Smearing bounds for a quantum plasma of three species

Point charges Z fill space on a rigid background of charge density −3/(4πr_s³), with Coulomb forces, in Hartree units. We bound the ground-state energy per particle, ε, at r_s = 0.05, 0.3, 0.5 and 4.

Species | Fixed share | Z | Mass | Statistics
A | 0.5 | 1 | 1 | Fermi, four flavours
B | 0.4 | 4 | 5 | Fermi, four flavours
C | 0.1 | 5 | 8 | Fermi, one flavour

Bounds are rounded outwards (lower ones down, upper ones up) unless marked ≈ or "about", and each species' trial energy is rounded up. Gaps come from the printed numbers.

Following Lieb and Narnhofer, smear each charge over a radius R, with a share Q(y) of it within yR. By Newton's theorem that lowers the repulsion, and with the self-energies Z²α/R added the electrostatic energy is positive. Here α = (1 + ∫₀¹Q²/y² dy)/2. The background costs ZβR²/(2r_s³) more, with β = ∫₀¹y² dQ. The best R = r_s∛(Zα/β) bounds the potential energy by −cZ^(5/3)/r_s, where c = (3/2)∛(α²β).

(a) The density ∝ y(1 + 5y²)(1 − y²)² has Q = 2y⁴ + 4y⁶ − 9y⁸ + 4y¹⁰, so Q²/y² = 4y⁶ + 16y⁸ − 20y¹⁰ − 56y¹² + 113y¹⁴ − 72y¹⁶ + 16y¹⁸. Then 2α = 1 + 4/7 + 16/9 − 20/11 − 56/13 + 113/15 − 72/17 + 16/19 = 19837952/14549535, and β = 4/3 + 3 − 36/5 + 10/3 = 7/15. So ∛(α/β) = 1.135 and c ≤ 0.9013.

(b) The density ∝ (1 + 5y²)(1 − y³) has Q = (8/13)y³ + (24/13)y⁵ − (4/13)y⁶ − (15/13)y⁸, so Q²/y² = (64/169)y⁴ + (384/169)y⁶ − (64/169)y⁷ + (576/169)y⁸ − (432/169)y⁹ + (16/169)y¹⁰ − (720/169)y¹¹ + (120/169)y¹² + (225/169)y¹⁴. Then 2α = 1 + 64/845 + 384/1183 − 8/169 + 64/169 − 216/845 + 16/1859 − 60/169 + 120/2197 + 15/169 = 1076788/845845, and β = 24/65 + 120/91 − 3/13 − 12/13 = 243/455. So ∛(α/β) = 1.060 and c ≤ 0.9006.

(c) The density ∝ (1 + 4y)(1 − y⁶) has Q = (15/37)y³ + (45/37)y⁴ − (5/37)y⁹ − (18/37)y¹⁰, so Q²/y² = (225/1369)y⁴ + (1350/1369)y⁵ + (2025/1369)y⁶ − (150/1369)y¹⁰ − (990/1369)y¹¹ − (1620/1369)y¹² + (25/1369)y¹⁶ + (180/1369)y¹⁷ + (324/1369)y¹⁸. Then 2α = 1 + 45/1369 + 225/1369 + 2025/9583 − 150/15059 − 165/2738 − 1620/17797 + 25/23273 + 10/1369 + 324/26011 = 1122614435/885258374, and β = 9/37 + 30/37 − 45/407 − 15/37 = 219/407. So ∛(α/β) = 1.056 and c ≤ 0.9005.

The uniform ball has α = β = 3/5 and c = 9/10, the best of these. Here ⟨Z^(5/3)⟩ = 0.5 + 0.4 × 10.0794 + 0.1 × 14.6201 = 5.99377, which one radius for all would raise to ∛(⟨Z²⟩²⟨Z⟩) = ∛(9.4² × 2.6) = 6.12458. Ideal Fermi seas bound the kinetic energy by (0.5 × 0.231911 + 0.4 × 0.0399709 + 0.1 × 0.0249818)/r_s² ≈ 0.134442/r_s². From above, fermions take the best of a Fermi sea, a polarized one and a polarized determinant of Gaussians on a bcc lattice. The species are either mixed but independent, or apart in neutral domains, and the table has each one's energy per particle.

r_s | 0.05 | 0.3 | 0.5 | 4
ε ≥, uniform balls of one radius | −56.5 | −16.88 | −10.49 | −1.370
ε ≥, (a) | −54.3 | −16.52 | −10.27 | −1.343
ε ≥, (b) | −54.2 | −16.50 | −10.26 | −1.342
ε ≥, (c) | −54.2 | −16.50 | −10.26 | −1.341
ε ≥, uniform balls with R ∝ ∛Z | −54.2 | −16.49 | −10.26 | −1.341
A mixed | 88.6 (sea) | 1.88 (sea) | 0.51 (sea) | −0.046 (polarized)
B mixed | −59.1 (crystal) | −19.19 (crystal) | −12.37 (crystal) | −1.788 (crystal)
C mixed | −104.7 (crystal) | −22.03 (crystal) | −13.64 (crystal) | −1.824 (crystal)
ε ≤, mixed | 10.2 | −8.93 | −6.05 | −0.920
A apart | 271.2 (sea) | 6.53 (sea) | 2.06 (sea) | −0.047 (sea)
B apart | −60.6 (polarized) | −21.92 (crystal) | −14.26 (crystal) | −2.089 (crystal)
C apart | −156.4 (crystal) | −36.43 (crystal) | −22.83 (crystal) | −3.126 (crystal)
ε ≤, apart | 95.8 | −9.14 | −6.95 | −1.171
best gap/(0.9⟨Z^(5/3)⟩/r_s) | 60% | 41% | 31% | 13%

With each species in its own neutral domain, the kinetic bound becomes about 0.377635/r_s², so ε ≥ 43.1 at r_s = 0.05. That exceeds the upper bound, so there they don't separate in that way.